Two-orbital bosons with pair exchange on the Lieb lattice at filling 2

Each site of the infinite Lieb lattice (A sites at the corners of squares and B sites on their edges) holds any number of bosons a and b, with n = n_a + n_b. An A site (1/3 of all) has 4 neighbours, and a B site has 2 neighbours.
H = −Σ_⟨ij⟩ K_ij + Σ u_i, with K_ij = a_i†a_j + b_i†b_j + h.c. and u = 6n(n − 1) − 2(a†² + b†²)(a² + b²).
Bound e, the lowest energy per site at mean density ⟨n⟩ = 2.

Bounds and percentage ranges are rounded outwards (lower ends down, upper ends up). Gaps and other percentages come from the printed numbers.

Anderson's bound writes H as a sum of overlapping cluster Hamiltonians h, each at least its lowest level. A chemical potential handles the density: replacing u by v = u − 10n shifts e by −20. Each h conserves N = Σ n, so small N can be diagonalized (levels at or near the minimum are rounded down, to certified floors). For the tail of large N, h is bounded by a sum of one-site floors, since ±K_ij ≤ n_i + n_j, and (a†² + b†²)(a² + b²) ≤ n² gives u ≥ −6n + 4n².
A bond, from A to B, has h = −K₁₂ + ¼v₁ + ½v₂. For N = 0…6 the lowest levels are 0, −5.351, −9.352, −11.789, −13.5357, −12.972, −11.76. For whole n the floor is n² − 5n ≥ 2n − 12 on A and 2n² − 9n ≥ 2n − 15 on B, so h ≥ 2N − 27, which is at least −13 from N = 7 on. So e ≥ 20 + 4/3 × (−13.5357) ≥ 1.952.

For the star of bonds around an A site, let h be 0.89u − 6.72n at the centre, plus the mean of 1.18u − 6.58n − 2.96K over its 4 neighbours. For N = 0…14 the lowest levels are 0, −7.12, −11.532, −13.878, −16.043, −17.777, −19.242, −20.197, −20.89, −21.093, −21.0963, −19.407, −17.48, −14.866, −11.995. For whole n the floor is 3.56n² − 15.02n ≥ 3n − 22.02 on the centre and 1.18n² − 4.155n ≥ 3n − 10.845 on each of 4 tips, so h ≥ 3N − 65.4, which is at least −20.4 from N = 15 on.
For the star of bonds around a B site, let h be 0.41u − 3.7n at the centre, plus the mean of 0.055u − 0.135n − 0.52K over its 2 neighbours. For N = 0…8 the lowest levels are 0, −3.737, −5.89, −6.093, −6.253, −6.2992, −6.296, −6.095, −5.843, and none is below −5.450 from there to N = 11. For whole n the floor is 1.64n² − 6.68n ≥ 0.525n − 7.85 on the centre and 0.11n² − 0.4925n ≥ 0.525n − 2.3375 on each of 2 tips, so h ≥ 0.525N − 12.525, which is at least −6.225 from N = 12 on.
The stars add up to H with u replaced by u − 6.99n, so e ≥ 13.98 + 1/3 × (−21.0963) + 2/3 × (−6.2992) ≥ 2.748.

Trial states bound e from above. The best Gutzwiller product of one-site states that was found has probabilities P(0), P(1), … ≈ 0.005, 0.157, 0.662, 0.166, 0.010, <0.001, … with a condensate amplitude of 1.02 on A, and 0.002, 0.110, 0.786, 0.099, 0.003, <0.001, … with a condensate amplitude of 0.80 on B. From its unrounded amplitudes, on-site energy 5.814 and hopping −2.156 give e ≤ 3.658. Products of clusters of 2 and 1 sites, holding 1/4 of the bonds, give 3.563. A pair gas starts from n = 2 everywhere, each site in its lowest state, with energy 4. Exciting a bond to the normalized first-order correction to its two sites costs Δ = 12, with matrix element τ = 2√2. Let ψ be the square root of a distribution that excites disjoint bonds with weight y² each, y = 0.19. As ψ ≥ 0 and no off-diagonal element of H is positive, other hops can be dropped, and a bond that is excited with probability w adds at most w(Δ − 2τ/y). The monomer–dimer recursion gives w ≥ 0.03066. With 4/3 bonds per site that adds at most −0.726, so e ≤ 3.274.

In the table, a cluster's bonds first have equal weights within a class, each with its share of its ends. Then each u, n and bond gets its own weight. The chemical potential is optimized for every entry. Sectors up to the listed N (lower for a row's smaller clusters) are certified one by one, on symmetric states, which hold the lowest level by Perron–Frobenius. An asterisk means that the tail's floor is reached, so a higher N could do better. Gaps from the reweighted bounds to 3.274 are relative to T = 1.22, the size of the retained hopping energy in the pair gas.
clusters | sites | N ≤ | states in the largest sector | e ≥ (equal) | e ≥ (reweighted) | gap | seconds
bonds | 2 | 18 | 1330 | 1.952 | 1.952 | 108% | 0.5
pairs of adjacent bonds | 3, 3 | 11 | 2240 | 2.427 | 2.542 | 60% | 2
stars | 5, 3 | 18 | 237935 | 2.663 | 2.750* | 43% | 98

For the stars, leaving the weights of n, of u or of the bonds unoptimized gives 2.701, 2.670 or 2.748. With all weights free, also making equivalent sites agree on every P(n) up to n = 5 gives 2.751. Thus 2.751 ≤ e ≤ 3.274, and the Gutzwiller bound is too high by 31% to 75% of T.

With the hopping scaled by s, using reweighted pairs of adjacent bonds:
s | e ≥ | Gutzwiller e ≤
1/4 | 3.919 | 4.001
1/2 | 3.657 | 4.001
3/4 | 3.196 | 3.997
5/4 | 1.729 | 2.996
3/2 | 0.795 | 2.161
2 | −1.311 | 0.194
As e is concave in s, the true hopping energy at s = 1 is at least (−1.311 − 3.274)/1 = −4.585 and at most (3.274 − 3.919)/0.75 = −0.86.